Ising model on the fcc lattice, with J₁, J₂, J₃, J₄, J₅ and J₆

The infinite fcc lattice consists of the integer points (x, y, z) with x + y + z even, with metric R² = x² + y² + z². Each site has a spin σ = ±1, and H = Σ J σᵢσⱼ, counting each pair once, with couplings labelled by symmetry class.

class | R² | example | pairs per site
1 | 2 | (0,0,0) to (1,1,0) | 6
2 | 4 | (0,0,0) to (2,0,0) | 3
3 | 6 | (0,0,0) to (2,1,1) | 12
4 | 8 | (0,0,0) to (2,2,0) | 6
5 | 10 | (0,0,0) to (3,1,0) | 12
6 | 12 | (0,0,0) to (2,2,2) | 4

Bound the ground-state energy per site, E₀, for (J₁, J₂, J₃, J₄, J₅, J₆) = (3, −1, 1, −1, 1, 1), (−6, 1, 1, 1, 1, 1), (8, −4, 5, −1, −8, 4) and (3, 2, 2, 2, 1, 1).

With spatial averages C = ⟨σᵢσⱼ⟩, the energy per site is E = 6J₁C₁ + 3J₂C₂ + 12J₃C₃ + 6J₄C₄ + 12J₅C₅ + 4J₆C₆. An inequality that holds in every state of a small cluster can be averaged over all the cluster's symmetry images. That makes it a linear constraint on these moments in any configuration, periodic or not. Below, a, b, c, … are the values on a cluster's sites, in order, and brackets give the classes of their pairs. Each step adds a constraint that the last optimum violates, and minimizes E again. The steps were picked from a wider search, with the final certificate known.

For (3, −1, 1, −1, 1, 1), E = 18C₁ − 3C₂ + 12C₃ − 6C₄ + 12C₅ + 4C₆. Term by term, E ≥ −55 at the moments (C₁, C₂, C₃, C₄, C₅, C₆) = (−1, 1, −1, 1, −1, −1).
On the triangle a (0,0,0), b (3,1,0), c (1,2,1) [ac, bc in class 3; ab in 5], ⟨(a+b+c)²⟩ = 3 + 4C₃ + 2C₅ ≥ 1, as the sum is odd, so L₁ = 1 + 2C₃ + C₅ ≥ 0. It was −2 at the last optimum; now linear programming gives E ≥ −43 at (−1, 1, 0, 1, −1, −1).
On the equilateral triangle a (0,0,0), b (1,1,0), c (1,0,1) [all pairs in class 1], (a+b+c)² ≥ 1 gives L₂ = 1 + 3C₁ ≥ 0. It was −2; now E ≥ −31 at (−1/3, 1, 0, 1, −1, −1).
On (0,0,0), (2,2,0), (0,0,2) [ac in 2; ab in 4; bc in 6], (b+c−a)² ≥ 1 gives L₃ = 1 − C₂ − C₄ + C₆ ≥ 0. It was −2; now E ≥ −25 at (−1/3, −1, 0, 1, −1, −1).
On (0,0,0), (3,1,0), (0,1,1) [ac in 1; ab, bc in 5], (a+b+c)² ≥ 1 gives L₄ = 1 + C₁ + 2C₅ ≥ 0. It was −4/3; now E ≥ −21 at (−1/3, −1, −1/3, 1, −1/3, −1).
On (0,0,0), (3,1,0), (0,2,0) [ac in 2; ab, bc in 5], (a+b+c)² ≥ 1 gives L₅ = 1 + C₂ + 2C₅ ≥ 0. It was −2/3; now E ≥ −61/3 at (−1/3, −1/3, −1/3, 1, −1/3, −1/3).
On a (−2,0,0), b (0,0,0), c (1,1,0), d (1,0,1), e (0,1,1) [bc, bd, be, cd, ce, de in 1; ab in 2; ae in 3; ac, ad in 5], ⟨(a+b+c+d+e)²⟩ = 5 + 12C₁ + 2C₂ + 2C₃ + 4C₅ ≥ 1, so L₆ = 2 + 6C₁ + C₂ + C₃ + 2C₅ ≥ 0. It was −4/3; now E ≥ −19 at (−1/3, 1, −1/3, 1, −1/3, 1).
The certificate is E + 19 = (11/2)L₁ + (13/4)L₂ + 4L₃ + (9/4)L₄ + L₆ + 2(1 − C₄), in which no term is negative. From above, a search of periodic cells suggests σ = −1 only where y ≡ 0 mod 2 (2-site cell, L1₀ order). Per cell 8 of 12, 0 of 6, 16 of 24, 0 of 12, 16 of 24 and 0 of 8 pairs are antiparallel, which matches the optimum, so E₀ = −19.
Relative to the ordering energy (a uniformly random configuration’s energy minus this one’s), 19, the gap went 189%, 126%, 63%, 32%, 11%, 7.0%, 0, and dropping one constraint reopens it to 34% (L₁), 42% (L₃), 5.3% (L₄) or 7.0% (L₆). Dropping just L₂ costs nothing. For general couplings the multipliers are (12J₃ − 3J₂ − 4J₆)/2 on L₁, (8J₁ − 21J₂ + 4J₃ − 8J₅ − 28J₆)/4 on L₂, 4J₆ on L₃, (24J₅ − 9J₂ − 12J₃ − 12J₆)/4 on L₄, 3J₂ + 4J₆ on L₆ and −6J₄ − 4J₆ on (1 − C₄). Varying J₂ alone, the proof holds for −4/3 ≤ J₂ ≤ −8/21.

For (−6, 1, 1, 1, 1, 1), E = −36C₁ + 3C₂ + 12C₃ + 6C₄ + 12C₅ + 4C₆. With L₁ to L₆, E ≥ −55 at (1, −1, −1/2, −1, 0, −1).
On (0,0,0), (1,1,0), (−1,0,1) [ab, ac in 1; bc in 3], (b+c−a)² ≥ 1 gives L₇ = 1 − 2C₁ + C₃ ≥ 0. It was −3/2; now E ≥ −43 at (1, 1, 1, −1, −1, −1).
On (0,0,0), (1,1,0), (2,2,0) [ab, bc in 1; ac in 4], (a−b+c)² ≥ 1 gives L₈ = 1 − 2C₁ + C₄ ≥ 0. It was −2; now E ≥ −143/5 at (2/5, 1/5, −1/5, −1/5, −3/5, −1).
On (−2,0,0), (0,0,0), (1,1,0) [bc in 1; ab in 2; ac in 5], (a−b+c)² ≥ 1 gives L₉ = 1 − C₁ − C₂ + C₅ ≥ 0. It was −1/5; now E ≥ −367/13 at (5/13, 1/13, −3/13, −3/13, −7/13, −1).
On (0,0,0), (3,1,0), (1,−1,2) [ac in 3; ab in 5; bc in 6], (a+b+c)² ≥ 1 gives L₁₀ = 1 + C₃ + C₅ + C₆ ≥ 0. It was −10/13; now E ≥ −27 at (2/3, −1/3, 1/3, 1/3, −1/3, −1).
On (0,0,0), (2,0,0), (1,1,0) [ac, bc in 1; ab in 2], (a+b−c)² ≥ 1 gives L₁₁ = 1 − 2C₁ + C₂ ≥ 0. It was −2/3; now E ≥ −26 at (1/2, 0, 0, 0, −1/2, −1/2).
On a (1,0,−1), b (1,−1,0), c (1,1,0), d (0,2,0), e (2,2,0), f (1,0,1), g (0,0,2), k (2,0,2) [ab, ac, bf, cd, ce, cf, fg, fk in 1; af, bc, de, gk in 2; ad, ae, bg, bk, cg, ck, df, ef in 3; dg, ek in 4; ag, ak, bd, be in 5; dk, eg in 6], ⟨(a+b−c+d+e−f+g+k)²⟩ = 8 − 8C₁ + 4C₄ + 8C₅ + 4C₆, so L₁₂ = 2 − 2C₁ + C₄ + 2C₅ + C₆ ≥ 0. It was −1/2; now E ≥ −73/3 at (1/3, −1/3, −1/3, −1/3, −1/3, −1/3).
On a (2,1,−1), b (0,0,0), c (1,1,0), d (0,2,0), e (2,1,1) [ac, bc, cd, ce in 1; ae, bd in 2; ab, ad, be, de in 3], ⟨(a+b−c+d+e)²⟩ = 5 − 8C₁ + 4C₂ + 8C₃ ≥ 1, so L₁₃ = 1 − 2C₁ + C₂ + 2C₃ ≥ 0. It was −2/3; now E ≥ −24 at (1/2, 0, 0, 0, −1/2, 0).
The certificate is E + 24 = 3L₇ + 2L₈ + 4L₉ + (5/2)L₁₁ + 4L₁₂ + (9/2)L₁₃. Take σ = −1 only where x + y − z ≡ 0, 2 mod 8 (4-site cell). Per cell 6 of 24, 6 of 12, 24 of 48, 12 of 24, 36 of 48 and 8 of 16 pairs are antiparallel, which matches the optimum, so E₀ = −24.
Relative to the ordering energy, 24, the gap went 129%, 79%, 19%, 18%, 13%, 8.3%, 1.4%, 0, and dropping one constraint reopens it to 2.5% (L₇), 8.3% (L₈), 4.2% (L₁₁), 8.3% (L₁₂) or 1.4% (L₁₃). Dropping just L₉ costs nothing. The simpler choice of σ = −1 only where x + y − z ≡ 0 mod 4 (2-site cell, L1₁ order) has moments (0, −1, 0, 1, 0, −1), so the certificate's nonzero terms are L₇ = 1, L₈ = 2, L₉ = 2 and L₁₂ = 2, and it lies 3·1 + 2·2 + 4·2 + 4·2 = 23 above the lower bound.

For (8, −4, 5, −1, −8, 4), E = 48C₁ − 12C₂ + 60C₃ − 6C₄ − 96C₅ + 16C₆. With L₁ to L₁₃, E ≥ −194 at (−1/3, 1, −1, −1, 1, −1).
On the sites of L₄, (a−b+c)² ≥ 1 gives L₁₄ = 1 + C₁ − 2C₅ ≥ 0. It was −4/3; now E ≥ −1030/9 at (1/9, 1, −7/9, −7/9, 5/9, −7/9).
On (1,2,−1), (0,0,0), (2,1,1) [all pairs in class 3], (a+b+c)² ≥ 1 gives L₁₅ = 1 + 3C₃ ≥ 0. It was −4/3; now E ≥ −90 at (−1/3, 1, −1/3, −1, 1/3, −1).
On (0,0,0), (2,0,0), (0,2,0) [ab, ac in 2; bc in 4], (b+c−a)² ≥ 1 gives L₁₆ = 1 − 2C₂ + C₄ ≥ 0. It was −2; now E ≥ −86 at (−1/3, 1/3, −1/3, −1/3, 1/3, −1).
On (0,0,0), (1,1,0), (2,2,2) [ab in 1; bc in 3; ac in 6], (a+b+c)² ≥ 1 gives L₁₇ = 1 + C₁ + C₃ + C₆ ≥ 0. It was −2/3, but (1/3, 1/3, −1/3, −1/3, 2/3, −1) still reaches −86.
On (0,0,0), (3,1,0), (1,3,0) [bc in 4; ab, ac in 5], (b+c−a)² ≥ 1 gives L₁₈ = 1 + C₄ − 2C₅ ≥ 0. It was −2/3; now E ≥ −414/5 at (−1/15, 7/15, −1/3, −1/15, 7/15, −3/5).
On a (0,0,0), b (2,0,0), c (3,1,0), d (3,0,1), e (0,1,1), add these lines, whose means follow the arrows:
  ae + bc + bd + cd → 4C₁
  −ab → −C₂
  −be → −C₃
  −(ac + ad + ce + de) → −4C₅
Over 2⁵ states the least sum is −2, so L₁₉ = 2 + 4C₁ − C₂ − C₃ − 4C₅ ≥ 0. It was −4/15; now E ≥ −248/3 at (0, 1/3, −1/3, 0, 1/2, −2/3).
On the tetrahedron a (0,3,1), b (0,0,0), c (3,1,0), d (2,1,3) [ab, bc, cd in 5; da in 6], one of a = b, b = c, c = d, d ≠ a must fail. Their failure rates obey 3(1 − C₅)/2 + (1 + C₆)/2 ≥ 1, or L₂₀ = 2 − 3C₅ + C₆ ≥ 0. It was −1/6; now E ≥ −406/5 at (−1/15, 1/5, −1/3, 1/5, 7/15, −3/5).
On a (1,−1,0), b (0,0,0), c (3,1,0), d (3,0,1), e (0,1,1), add:
  ab + be + cd → 3C₁
  ae − ad → 0, in class 3
  −ac → −C₄
  −(bc + bd + ce + de) → −4C₅
Over 2⁵ states the least sum is −2, so L₂₁ = 2 + 3C₁ − C₄ − 4C₅ ≥ 0. It was −4/15; now E ≥ −242/3 at (1/9, 5/9, −1/3, 1/9, 5/9, −1/3).
The certificate is E + 242/3 = 4L₃ + (68/3)L₁₅ + (10/3)L₁₈ + 8L₁₉ + 12L₂₀ + (16/3)L₂₁. Take σ = −1 only where z ≡ 0 mod 3 (3-site cell). Per cell 8 of 18, 2 of 9, 24 of 36, 8 of 18, 8 of 36 and 8 of 12 pairs are antiparallel, which matches the optimum, so E₀ = −242/3.
Relative to the ordering energy, 242/3, the gap went 140%, 42%, 12%, 6.6%, 6.6%, 2.6%, 2.5%, 0.66%, 0, and dropping one constraint reopens it to 1.4% (L₃), 28% (L₁₅), 2.6% (L₁₉), 2.5% (L₂₀) or 0.66% (L₂₁). Dropping just L₁₈ costs nothing. As C₄ = 1/9 − (2/3)L₃ + (2/9)L₁₅ − (5/9)L₁₈ + (2/3)L₁₉ + (2/3)L₂₀ − (8/9)L₂₁, any configuration within ε of E₀ has 1/9 − (1/6)ε ≤ C₄ ≤ 1/9 + (1/12)ε.

For (3, 2, 2, 2, 1, 1), E = 18C₁ + 6C₂ + 24C₃ + 12C₄ + 12C₅ + 4C₆. With L₁ to L₂₁, E ≥ −268/9 at (−1/9, −5/9, −1/3, −1, −2/9, −4/9).
On a (2,0,0), b (−1,1,0), c (2,2,0), d (0,0,2), e (0,2,2), add:
  ac + de → 2C₂
  bd + be → 2C₃
  ad + ce → 2C₄
  ab + bc → 2C₅
  ae + cd → 2C₆
Over 2⁵ states the least sum is −2, so L₂₂ = 1 + C₂ + C₃ + C₄ + C₅ + C₆ ≥ 0. It was −14/9; now E ≥ −73/3 at (−1/6, 0, −1/3, −1, −1/3, 2/3).
On a (2,0,0), b (1,1,0), c (0,2,0), d (0,−1,1), e (−1,0,1), f (2,1,1), g (1,2,1), k (2,0,2), l (1,1,2), m (0,2,2) [ab, af, bc, bf, bg, cg, de, fg, fk, fl, gl, gm, kl, lm in 1; ak, bl, cm in 2; ad, ag, al, bd, be, bk, bm, ce, cf, cl, dk, dl, el, em, fm, gk in 3; ac, df, eg, km in 4; ae, cd, dg, dm, ef, ek in 5; am, ck in 6], ⟨(2a+b+2c+d+e+f+g+2k+l+2m)²⟩ = 22 + 44C₁ + 18C₂ + 56C₃ + 20C₄ + 20C₅ + 16C₆, so L₂₃ = 11 + 22C₁ + 9C₂ + 28C₃ + 10C₄ + 10C₅ + 8C₆ ≥ 0. It was −10; now E ≥ −122/7 at (0, 0, −1/7, −1, −1/2, 1).
On a (1,0,−1), b (1,−1,0), c (0,2,0), d (2,2,0), e (0,1,1), f (2,1,1), g (0,0,2), k (2,0,2), add:
  2ab + ce + df + eg + fk → 6C₁
  2(cd + gk) → 4C₂
  2(ac + ad + bg + bk) + ae + af + be + bf + cf + de + ek + fg → 16C₃
  2(cg + dk) → 4C₄
  2(ag + ak + bc + bd) → 8C₅
  2(ck + dg) → 4C₆
Over 2⁸ states the least sum is −6, so L₂₄ = 3 + 3C₁ + 2C₂ + 8C₃ + 2C₄ + 4C₅ + 2C₆ ≥ 0. It was −1/7; now E ≥ −52/3 at (−1/27, 0, −13/108, −1, −13/27, 1).
On a (1,0,−1), b (0,1,−1), c (1,−1,0), d (2,0,0), e (−1,1,0), f (0,2,0), g (0,−1,1), k (−1,0,1), l (2,1,1), m (1,2,1), o (0,0,2), p (1,1,2) [ab, ac, ad, be, bf, cd, cg, dl, ef, ek, fm, gk, go, ko, lm, lp, mp, op in 1; ae, af, ag, al, bc, bd, bk, bm, ck, cl, co, dg, dm, dp, eg, em, eo, fk, fl, fp, gp, kp, lo, mo in 3; ak, am, bg, bl, ce, cp, df, do, ep, fo, gl, km in 4; ao, ap, bo, bp, cf, cm, de, dk, el, fg, gm, kl in 5], ⟨(a+b+c+d+e+f+g+k+l+m+o+p)²⟩ = 12 + 36C₁ + 48C₃ + 24C₄ + 24C₅, so L₂₅ = 1 + 3C₁ + 4C₃ + 2C₄ + 2C₅ ≥ 0. It was −23/9; now E ≥ −2736/259 at (−65/259, −1, 61/259, −27/37, 5/37, 93/259).
On a (1,0,−1), b (0,1,−1), c (1,−1,0), d (0,0,0), e (2,0,0), f (−1,1,0), g (0,2,0), k (0,−1,1), l (−1,0,1), m (2,1,1), o (1,2,1), p (0,0,2), r (1,1,2) [ab, ac, ad, ae, bd, bf, bg, cd, ce, ck, df, dk, dl, em, fg, fl, go, kl, kp, lp, mo, mr, or, pr in 1; de, dg, dp in 2; af, ag, ak, am, bc, be, bl, bo, cl, cm, cp, dm, do, dr, ek, eo, er, fk, fo, fp, gl, gm, gr, kr, lr, mp, op in 3; al, ao, bk, bm, cf, cr, eg, ep, fr, gp, km, lo in 4; ap, ar, bp, br, cg, co, ef, el, fm, gk, ko, lm in 5], ⟨(a+b+c+d+e+f+g+k+l+m+o+p+r)²⟩ = 13 + 48C₁ + 6C₂ + 54C₃ + 24C₄ + 24C₅ ≥ 1, so L₂₆ = 2 + 8C₁ + C₂ + 9C₃ + 4C₄ + 4C₅ ≥ 0. It was −328/259; now E ≥ −640/77 at (13/77, −1/77, −25/77, −31/77, 23/77, −43/77).
On a (0,0,0), b (2,0,0), c (1,1,0), d (0,2,0), e (2,2,0), f (1,0,1), g (0,1,1), k (2,1,1), l (1,2,1), m (0,0,2), o (2,0,2), p (0,2,2), r (2,2,2) [ac, af, ag, bc, bf, bk, cd, ce, cf, cg, ck, cl, dg, dl, ek, el, fg, fk, fm, fo, gl, gm, gp, kl, ko, kr, lp, lr in 1; ab, ad, am, be, bo, de, dp, er, fl, gk, mo, mp, or, pr in 2; ak, al, bg, bl, cm, co, cp, cr, df, dk, ef, eg, fp, fr, go, gr, km, kp, lm, lo in 3; ae, ao, ap, bd, bm, br, dm, dr, eo, ep, mr, op in 4; ar, bp, do, em in 6], ⟨(2a+2b+c+2d+2e+f+g+k+l+2m+2o+2p+2r)²⟩ = 37 + 96C₁ + 100C₂ + 80C₃ + 96C₄ + 32C₆ ≥ 1, so L₂₇ = 9 + 24C₁ + 25C₂ + 20C₃ + 24C₄ + 8C₆ ≥ 0. It was −608/77; now E ≥ −4672/565 at (1/113, 71/565, −81/565, −81/565, −47/565, −427/565).
The certificate is E + 4672/565 = (1604/565)L₂₂ + (66/565)L₂₃ + (48/565)L₂₄ + (34/113)L₂₅ + (996/565)L₂₆ + (4/565)L₂₇. Take σ = −1 only where 2x + z ≡ 0, 1 mod 4 (4-site cell, chalcopyrite-like order). Per cell 16 of 24, 4 of 12, 16 of 48, 16 of 24, 32 of 48 and 16 of 16 pairs are antiparallel, and the moments are (−1/3, 1/3, 1/3, −1/3, −1/3, −1), so −4672/565 ≤ E₀ ≤ −8. The gap, (66/565)·(4/3) + (48/565)·(4/3) = 152/565, comes from L₂₃ = 4/3 and L₂₄ = 4/3. The search did not close it.
Relative to the ordering energy, 8, the gap went 272%, 204%, 118%, 117%, 32%, 3.9%, 3.4%, and dropping one constraint widens it to 9.7% (L₂₂), 3.6% (L₂₃), 3.9% (L₂₄), 3.7% (L₂₅), 11% (L₂₆) or 3.9% (L₂₇). The simpler choice of σ = −1 only where x + y − z ≡ 0 mod 4 (2-site cell, L1₁ order) has moments (0, −1, 0, 1, 0, −1), so the certificate's nonzero terms are L₂₃ = 4, L₂₄ = 1, L₂₅ = 3 and L₂₆ = 5, and it lies (66/565)·4 + (48/565)·1 + (34/113)·3 + (996/565)·5 = 5802/565 above the lower bound.

The searches whose results were kept took 0.6 s, with candidate clusters and inequalities already listed.